The vertical singlet–triplet gap of the As⁺ ion, by partitioning

As⁺ is a free ion. Ĥ is the Coulomb Hamiltonian of 4 electrons in all 13 cc-pVDZ orbitals outside a frozen core of 28 electrons, where Hartree–Fock (ROHF) fills 4s² 4p². Its rounded integrals define a finite-basis problem, not the continuum one. Energies are in mEh, with totals counted from E(ROHF) = −2233.815 Eh. The spin-averaged Fock levels are 4s −1007, 4p −452/−312, 5s 173, 5p 283 and 4d 345/347/355. Percentages are uncertified weights of vectors in excitations i → a of the ROHF determinant (only the largest are listed).

Bound G = E(triplet) − E(singlet) between the lowest states of each spin in these orbitals (labels in D₂h), from growing sets of perturbatively selected configurations. Bounds are rounded outwards. Widths are taken from the printed bounds; other table entries, intermediate steps and diagnostics use unrounded values.

As an exception, the bounds on G come from the printed bounds on the two energies. The Ritz bound U is rounded up.

Each set starts from the heaviest configuration in its spin's lowest state, as found by an untimed diagonalization. The kept configurations give a Ritz bound U, with residual r. Replacing Ĥ's block among the others by anything smaller gives a lower bound, as a small Schur complement. Two choices are a flat floor q, and a scaled diagonal U + κ(D − U), with D each configuration's mean energy. The best q and κ are found from that whole block, and proved by Cholesky factorizations. For small r, the scaled bound is usually about U − e₂/κ, where e₂ = Σr²/(D − U) is the second-order correction.

The singlet (349 ¹Ag states) starts from another filling of 4p². Left outside is a state that is 94% other fillings of 4p², too low for a useful κ. With a residual norm of 311.00 and q = −19, the flat bound is 27.14 − √(46.14² + 311.00²) ≈ −287.3.
kept | ms | U | ‖r‖ | q | flat bound | e₂ | κ | scaled bound | state that limits κ
1 | 14 | 73.3 | 311 | −19 | −287.3 | – | – | – | 94% other fillings of 4p²
4 | 27 | 48.9 | 290 | 623 | −79.2 | 67.9 | 0.62 | −54.8 | 43% 4s² → 4p²
13 | 27 | 3.4 | 186 | 634 | −71.5 | 20.5 | 0.67 | −42.9 | 42% 4s² → 4p²
34 | 28 | −8.6 | 133 | 656 | −57.5 | 9.26 | 0.73 | −32.4 | 34% 4p → 5p
77 | 32 | −16.0 | 66.7 | 892 | −28.9 | 1.98 | 0.77 | −21.4 | 22% 4s → 4d
157 | 50 | −17.89 | 21.4 | 1046 | −19.64 | 0.163 | 0.84 | −18.77 | 41% 4p² → 5s 4d
With 77 kept, the scaled bound is 3.2 under the uncertified −18.176, and the flat one 11. Plain U − e₂ is no bound: with 13 kept it gives −17.1, above that −18.176. The estimate e₂/κ = 0.19 fails in the last row, whose scaled bound is 0.88 below U.

The triplet (378 ³B₃g states) starts from ROHF's occupations. Its largest second-order terms are 36.7 (4s → 4d), 8.31 (4s² → 4p²) and 5.43 (4p² → 4d²). With a residual norm of 290.48 and q = 551, the flat bound is 275.50 − √(275.50² + 290.48²) ≈ −124.9.
kept | ms | U | ‖r‖ | q | flat bound | e₂ | κ | scaled bound | state that limits κ
1 | 34 | 0 | 290 | 551 | −124.9 | 70.1 | 0.67 | −93.2 | 44% 4s → 4d
5 | 32 | −17.4 | 253 | 552 | −114.5 | 48.8 | 0.71 | −82.0 | 40% 4p → 5p
14 | 33 | −34.2 | 215 | 553 | −105.1 | 30.8 | 0.71 | −76.1 | 64% 4p → 5p
36 | 33 | −55.4 | 129 | 562 | −81.9 | 8.53 | 0.73 | −67.2 | 59% 4p → 5p
83 | 39 | −63.24 | 40.9 | 588 | −65.95 | 0.685 | 0.78 | −64.14 | 53% 4p → 5p
171 | 58 | −63.75 | 20.3 | 603 | −64.40 | 0.154 | 0.82 | −63.95 | 29% 4p → 5p
With 83 kept, the scaled bound is 0.23 under the uncertified −63.909, and the flat one 2.0.

Factorizations show that no other symmetry of either spin in this space falls below its bound. Row by row, with the better lower bound, G lies in [−166.5, 287.3], [−130.9, 37.4], [−79.5, 8.7], [−58.6, −23.0], [−48.14, −41.84] and [−46.06, −44.98]. The last is [−1.254, −1.223] eV, with a width of 2.4% of the uncertified |G| = 45.73 mEh. In this space the triplet is lower, as row 4 is the first to show.